A biaxial molecular magnet of spin 17/2 in a tilted field: bounds from sums of squares

A giant spin has the anisotropy D S_z² + E′(S_x² − S_y²), with D = −1 and E′ = −0.1, so that z is its easy axis and y its hard one. The Zeeman field is (15, 0, 8). On the 18 states of S = 17/2, with [S_x, S_y] = iS_z,
H = −0.1 S_x² + 0.1 S_y² − S_z² − 15 S_x − 8 S_z.
Bound the lowest eigenvalue E.

Bounds are rounded outwards (lower ones down, upper ones up). Gaps and percentages come from the printed numbers, unless stated otherwise.

A coherent state along the unit vector n has ⟨S_x²⟩ = 68 n_x² + 4.25, so ⟨H⟩ = −6.8 n_x² + 6.8 n_y² − 68 n_z² − 127.5 n_x − 68 n_z − 4.25. At n = (0.61, 0, √0.6279), E ≤ −181.135. At the unrounded minimum the curvatures of ⟨H⟩/S are 19.12 and 27.71, so harmonic fluctuations would lower its −181.1362 by (√27.71 − √19.12)²/4, to −181.3348 (uncertified). With m the projection on the unrounded best n, the states m = 15/2 and 13/2 lie 23.4 and 45.8 above m = 17/2, and |⟨17/2|H|13/2⟩| ≈ 3.13. Mixing m ≥ 13/2 gives E ≤ −181.3502, m ≥ 9/2 gives E ≤ −181.3564 and m ≥ 1/2 gives E ≤ −181.3567.

Berezin–Lieb. H is an integral over coherent-state projectors, which resolve the identity, of a function found by S_x → 9.5 n_x and S_x² → 9.5·10 n_x² − 4.75. So E is at least that function's minimum on the sphere. The function is −9.5 n_x² + 9.5 n_y² − 95 n_z² − 142.5 n_x − 76 n_z + 4.75. Adding 140.6 (n² − 1) and completing squares, E ≥ 4.75 − 140.6 − 71.25²/131.1 − 38²/45.6 ≥ −206.240.

Real squares. Adding 1.545 times the Casimir S_x² + S_y² + S_z² = 80.75 gives H + 124.75875 = 1.445 S_x² + 1.645 S_y² + 0.545 S_z² − 15 S_x − 8 S_z. Completing each square, E ≥ −124.75875 − 7.5²/1.445 − 4²/0.545 ≥ −193.044. Equality would need the sharp values S_x ≈ 5.19, S_y = 0 and S_z ≈ 7.34, against ΔS_x ΔS_y ≥ |⟨S_z⟩|/2 ≈ 3.67.

Complex squares are positive too, and bring in the commutators:
A = 1.398 S_x + 1.36 iS_y − 7.315, A†A = 1.954404 S_x² + 1.8496 S_y² − 20.45274 S_x − 1.90128 S_z + 53.509225,
B = 0.498 S_z − 0.37 iS_y − 3.32, B†B = 0.1369 S_y² + 0.248004 S_z² − 0.18426 S_x − 3.30672 S_z + 11.0224.
With 1.498 times the Casimir,
H + 120.9635 = 1.398 S_x² + 1.598 S_y² + 0.498 S_z² − 15 S_x − 8 S_z = A†A/1.398 + B†B/0.498 + r S_y² − 7.315²/1.398 − 3.32²/0.498,
where r = 1.598 − 1.36²/1.398 − 0.37²/0.498 ≈ 6.7×10⁻⁵ > 0. So E ≥ −120.9635 − 7.315²/1.398 − 3.32²/0.498 ≥ −181.373.

Diagonalization gives E ≤ −181.356726, which is about 0.221 below the best coherent state's −181.1362. Gaps are shares of that 0.221. The ground state's unrounded moments give ⟨A†A/1.398⟩ ≈ 0.0046, ⟨B†B/0.498⟩ ≈ 0.011 and ⟨r S_y²⟩ ≈ 0.00024. The harmonic estimate is too high by 9.9%. The best sums of squares of polynomials of degree d in the spin give these bounds, beside the (uncertified) moments of their dual solutions. Each row has its own certificate, which isn't printed, so d = 1 can beat the rounded squares above.
d | operators | E ≥ | gap | ⟨S_x²⟩ | ⟨S_y²⟩ | ⟨S_z²⟩ | ⟨S_x⟩ | ⟨S_z⟩ | time
1 | 4 | −181.371499 | 6.7% | 30.63 | 3.45 | 46.67 | 5.23 | 6.69 | 30 ms
2 | 9 | −181.356727 | 0.00045% | 30.56 | 3.50 | 46.70 | 5.23 | 6.69 | 70 ms
exact | – | −181.356727 | – | 30.56 | 3.50 | 46.70 | 5.23 | 6.69 | –

For other spins, with the linear terms multiplied by S/8.5, the energy, that scale and each method's gap are below. The row S = 17/2 uses the figures above, and the others unrounded ones.
S | E ≤ | scale | Berezin–Lieb | real squares | d = 1 | d = 2
2 | −10.378 | 0.0664 | 9833% | 3912% | 44% | ≤0.01%
4 | −40.596 | 0.115 | 10625% | 4704% | 16% | ≤0.01%
17/2 | −181.356 | 0.221 | 11259% | 5288% | 6.7% | 0.00045%
17 | −722.143 | 0.421 | 11607% | 5601% | 3.2% | ≤0.01%
34 | −2882.192 | 0.824 | 11773% | 5758% | 1.6% | ≤0.01%